The lowest level of charges 5 and −2 in a plane at R = 0.062, by local energies

In atomic units and in the 2D continuum, one electron has h = −∇²/2 − 5/r₁ + 2/r₂, with the two centres fixed 0.062 apart. Bound its lowest energy E.

Final and intermediate bounds are rounded outwards (lower ones down, upper ones up), with their coefficients and those of P rounded in the safe direction. Gaps come from the printed bounds.

1. One centre. Dropping 2/r₂ leaves an atom, whose lowest level here has n = 1/2: E ≥ −5²/(1/2) = −50.

2. Separation. Put ξ = (r₁ + r₂)/0.062, η = (r₂ − r₁)/0.062, x = (1 − η)/2 and ψ = (ξ + c)^σ·e^(βη − pξ)P(x), with σ = 0.186/(2p) − 1/2. Then hψ/ψ + 2p²/0.062² = (GP/P − f)/(2r₁r₂), where y = 1/(ξ + c),
f = σ[2pc + σ − 2(p(c² − 1) + c(σ − 1/2))y + (σ − 1)(c² − 1)y²] and GP = x(1 − x)(4(p² − β²)P + 4βP′ − P″) + (1 − 2x)((β − 0.434)P − (1/2)P′).
By Barta's inequality, P > 0 and GP ≥ P·max f prove that h is at least −2p²/R², with R the distance between the centres. P comes from the power series, and a polynomial is nonnegative on [0, 1] if its coefficients' running sums are.
At p = 0.26, σ = 0.186/0.52 − 1/2 ≈ −0.14231, and c = 2 gives f ≤ −0.127 − 0.143y + 0.488y² ≤ −0.120 for 0 < y ≤ 1/3.
With β = 0.325, P = 1 has GP + 0.120P = 0.011 + 0.0659x + 0.1521x², with running sums 0.011, 0.0769, 0.229.
So E ≥ −2·0.26²/0.062² = −33800/961 ≥ −35.172.
At p = 0.233, σ = 0.186/0.466 − 1/2 ≈ −0.10086, and c = 2 gives f ≤ −0.0838 − 0.1014y + 0.3331y² ≤ −0.0805 for 0 < y ≤ 1/3.
With β = 0.2, P = 1 − 0.31x has GP + 0.0805P = 0.0015 + 0.014741x + 0.02804564x² + 0.01771836x³, with running sums 0.0015, 0.016241, 0.04428664, 0.062005.
So E ≥ −2·0.233²/0.062² ≥ −28.247.
At p = 0.2227, σ = 0.186/0.4454 − 1/2 ≈ −0.082398, and c = 1.95 gives f ≤ −0.06477 − 0.08430y + 0.24995y² ≤ −0.06462 for 0 < y ≤ 1/2.95.
With β = 0.125, P = 1 − 0.4888x + 0.0467x² − 0.0051x³ has GP + 0.06462P = 0.00002 + 0.000034104x + 0.000359182992x² + 0.00262129918x³ − 0.002540444088x⁴ + 0.000692993916x⁵, with running sums 0.00002, 0.000054104, 0.000413286992, 0.003034586172, 0.000494142084, 0.001187136.
So E ≥ −2·0.2227²/0.062² ≥ −25.805.

3. The reverse inequality. If GP ≤ fP everywhere, ψ is a trial state with energy at most −2p²/0.062². With c = 1.95, p = 0.2189 gives f ≥ −0.058508 − 0.076362y + 0.226430y² ≥ −0.06495.
With β = 0.2, P = 1 − 0.3381x − 0.0172x² − 0.0031x³ − 0.0004x⁴ has GP + 0.06495P = −0.000155355x − 0.000289214804x² + 0.000416985756x³ − 0.001176649356x⁴ + 0.001178305868x⁵ + 0.000012667536x⁶, with running sums 0, −0.000155355, −0.000444569804, −0.000027584048, −0.001204233404, −0.000025927536, −0.00001326.
So E ≤ −2·0.2189²/0.062² ≤ −24.930.

Result: −25.805 ≤ E ≤ −24.930. Relative to the trial state's total binding, 24.930, the gaps are 101% (one centre), 41.1% (P of degree 0), 13.3% (P of degree 1) and 3.5% (P of degree 3). Numerical separation gives −25.377 (uncertified), 0.428 above the lower bound and 0.447 below the upper. At p = 0.2227, the best functions of ξ and η would have max f ≈ −0.067792 and min GP/P ≈ −0.064241 (uncertified), where the proof has −0.06462 for both.
With the centres' own energy −10/0.062, the total lies between −187.096 and −186.220, at least 136.22 below the separated limit −50.

Second case. One electron has h = −∇²/2 − 5/r₁ + 2/r₂, with the two centres fixed 0.12 apart.

1. One centre. As in the last case.

2. Separation. Put ξ = (r₁ + r₂)/0.12, η = (r₂ − r₁)/0.12, x = (1 − η)/2 and ψ = (ξ + c)^σ·e^(βη − pξ)P(x), with σ = 0.36/(2p) − 1/2. Then hψ/ψ + 2p²/0.12² = (GP/P − f)/(2r₁r₂), where y = 1/(ξ + c),
f = σ[2pc + σ − 2(p(c² − 1) + c(σ − 1/2))y + (σ − 1)(c² − 1)y²] and GP = x(1 − x)(4(p² − β²)P + 4βP′ − P″) + (1 − 2x)((β − 0.84)P − (1/2)P′).
At p = 0.52, σ = 0.36/1.04 − 1/2 ≈ −0.15385, and c = 2 gives f ≤ −0.296 + 0.078y + 0.533y² ≤ −0.210 for 0 < y ≤ 1/3.
With β = 0.5, P = 1 − 0.26x has GP + 0.210P = 0.0154x + 0.240384x² + 0.021216x³, with running sums 0, 0.0154, 0.255784, 0.277.
So E ≥ −2·0.52²/0.12² = −338/9 ≥ −37.556.
At p = 0.502, σ = 0.36/1.004 − 1/2 ≈ −0.14143, and c = 1.53 gives f ≤ −0.1972 − 0.0871y + 0.2165y² ≤ −0.1972 for 0 < y ≤ 1/2.53.
With β = 0.4, P = 1 − 0.49x + 0.03x² has GP + 0.1972P = 0.0022 + 0.002988x + 0.01317216x² + 0.12176832x³ − 0.01104048x⁴, with running sums 0.0022, 0.005188, 0.01836016, 0.14012848, 0.129088.
So E ≥ −2·0.502²/0.12² ≥ −35.001.
At p = 0.492, σ = 0.36/0.984 − 1/2 ≈ −0.13415, and c = 1.54 gives f ≤ −0.1852 − 0.0809y + 0.2087y² ≤ −0.1847 for 0 < y ≤ 1/2.54.
With β = 0.325, P = 1 − 0.661x + 0.091x² − 0.021x³ has GP + 0.1847P = 0.0002 + 0.0007843x + 0.000011984x² + 0.003574812x³ − 0.000854672x⁴ + 0.011460876x⁵, with running sums 0.0002, 0.0009843, 0.000996284, 0.004571096, 0.003716424, 0.0151773.
So E ≥ −2·0.492²/0.12² = −33.62.

3. The reverse inequality. If GP ≤ fP everywhere, ψ is a trial state with energy at most −2p²/0.12². With c = 1.54, p = 0.485 gives f ≥ −0.17590 − 0.07816y + 0.19952y² ≥ −0.1836.
With β = 0.5, P = 1 − 0.312x − 0.088x² − 0.027x³ − 0.008x⁴ has GP + 0.1836P = −0.0004 − 0.0023032x + 0.0016424x² − 0.0098556x³ − 0.0507139x⁴ + 0.0574371x⁵ − 0.0004728x⁶, with running sums −0.0004, −0.0027032, −0.0010608, −0.0109164, −0.0616303, −0.0041932, −0.004666.
So E ≤ −2·0.485²/0.12² = −9409/288 ≤ −32.670.

Result: −33.62 ≤ E ≤ −32.670. Relative to the trial state's total binding, 32.670, the gaps are 53.0% (one centre), 15.0% (P of degree 1), 7.1% (P of degree 2) and 2.9% (P of degree 3). Numerical separation gives −33.238 (uncertified). At p = 0.492, the best functions of ξ and η would have max f ≈ −0.18761 and min GP/P ≈ −0.18279 (uncertified), where the proof has −0.1847 for both.
With the centres' own energy −10/0.12, the total lies between −116.954 and −116.003, at least 66.003 below the separated limit −50.